A strict-correlation bound on the ground state of three electrons hopping on 10 sites of a simple cubic lattice

A finite lattice model has three spin-½ electrons, at most two per site. The sites are A (2,1,0), B (0,2,0), C (1,2,0), D (1,0,1), E (1,1,1), F (2,1,1), G (1,2,1), H (2,2,1), J (1,2,2), K (1,3,2). The Coulomb pair energy 60/r is rounded to w = 60, 42, 35, 30, 27, 24, 20, 19 at squared distances r² = 1, 2, 3, 4, 5, 6, 9, 10. A pair on one site has w = 120. An attraction −w to each of E, G and H (−120 on the site itself) gives the rounded site energies v = A −119, B −104, C −144, D −117, E −222, F −162, G −240, H −222, J −144, K −104. With n_i counting the particles on site i, the Hamiltonian is Ĥ = T + Σ v_i n_i + W, where W is the total repulsion and T hops with amplitude −t = −15 along the bonds AF, BC, CG, DE, EF, EG, FH, GH, GJ, JK. E₀ is its lowest eigenvalue.

Bounds are rounded outwards (lower ones down, upper ones up). Gaps come from the printed numbers.

The pair energies are
    A   B   C   D   E   F   G   H   J   K
A 120  27  42  35  42  60  35  42  24  20
B     120  60  24  35  24  42  27  27  24
C         120  27  42  35  60  42  30  27
D             120  60  42  30  27  27  19
E                 120  60  60  42  42  27
F                     120  42  60  35  24
G                         120  60  60  42
H                             120  42  35
J                                 120  60
K                                     120

Upper bounds. Without hopping, the best configuration (list of occupied sites) is EGH, with repulsion 60 + 42 + 60 = 162 and site energy −684, so E₀ ≤ −522. A trial vector from diagonalizing 450 states of least |S_z| gives E₀ ≤ −555.88, with ⟨n⟩ = A 0.002, B 0.001, C 0.04, D 0.04, E 0.93, F 0.07, G 0.92, H 0.95, J 0.04, K 0.001 (rounding makes them total 2.99). Gaps are relative to the 33.88 that hopping gains.

Lower bounds. For any potential u, Ĥ = (T + Σ (v_i + u_i) n_i) + (W − Σ u_i n_i). The first part describes free fermions, and is at least the sum of its lowest filled levels, which are rounded down here. The second is classical, and is at least its minimum over the 210 configurations.
1. Take u = 0. The filled levels sum to −2·258.52 − 223.16 = −740.20. The classical minimum is 67, at BDK. So E₀ ≥ −673.20 (gap 346%).
2. Take u = −v, which leaves bare hopping. The filled levels sum to −2·37.31 − 21.69 = −96.31. The classical minimum is 162 − 684 = −522, at EGH. So E₀ ≥ −618.31 (gap 184%).
3. Take the mean field of the trial occupations, Σ_{j≠i} w_ij ⟨n_j⟩ + 60⟨n_i⟩, rounded and shifted: u = (17, 0, 38, 14, 58, 57, 74, 57, 38, 0). The filled levels sum to −2·192.44 − 166.31 = −551.19. The classical minimum is 100 − 133 = −33, at CFJ. So E₀ ≥ −584.19 (gap 84%).
4. Maximize over u, which is Kohn–Sham theory with the strictly correlated functional, and round: u = (23, 0, 28, 6, 51, 45, 64, 48, 28, 0). The filled levels sum to −2·201.55 − 174.28 = −577.38. The classical minimum is 137 − 138 = −1, at AEG (tied with BFG, CEH, CFJ, DFG, DGH, EGH, EHJ and FGK). So E₀ ≥ −578.38 (gap 66%).

Before u is rounded, mixtures of the free ground states and of the classical minima share one density, A 0.001, B 0.0007, C 0.03, D 0.04, E 0.93, F 0.06, G 0.97, H 0.94, J 0.03, K 0.0007 (uncertified). The determinant of the filled levels is itself a trial state, with energy at most −541.1. The gap of 22.50 has two sources: the trial vector lies 10.61 above step 4's sum of levels and 11.89 above its classical minimum. Eight of the vector's likeliest configurations are
configuration | repulsion W | Σu | W − Σu above its minimum | probability
EGH | 60 + 42 + 60 = 162 | 163 | 0 | 0.640
EGG | 60 + 60 + 120 = 240 | 179 | 62 | 0.044
EEH | 120 + 42 + 42 = 204 | 150 | 55 | 0.041
EHH | 42 + 42 + 120 = 204 | 147 | 58 | 0.040
GGH | 120 + 60 + 60 = 240 | 176 | 65 | 0.036
DGH | 30 + 27 + 60 = 117 | 118 | 0 | 0.030
EHJ | 42 + 42 + 42 = 126 | 127 | 0 | 0.028
CEH | 42 + 42 + 42 = 126 | 127 | 0 | 0.028

Changing the hopping, with u optimized anew and each gap relative to that hopping's gain:
t | E₀ ≥, with u = 0 | E₀ ≥, best u | E₀ ≤ | gap
1 | −635.3 | −524.914 | −522.183 | 1492%
3 | −637.4 | −531.22 | −523.63 | 466%
10 | −655.3 | −557.20 | −538.56 | 113%
15 | −673.2 | −578.38 | −555.88 | 66%
30 | −738.3 | −649.52 | −623.22 | 26%
100 | −1146.7 | −1076.57 | −1049.13 | 5.2%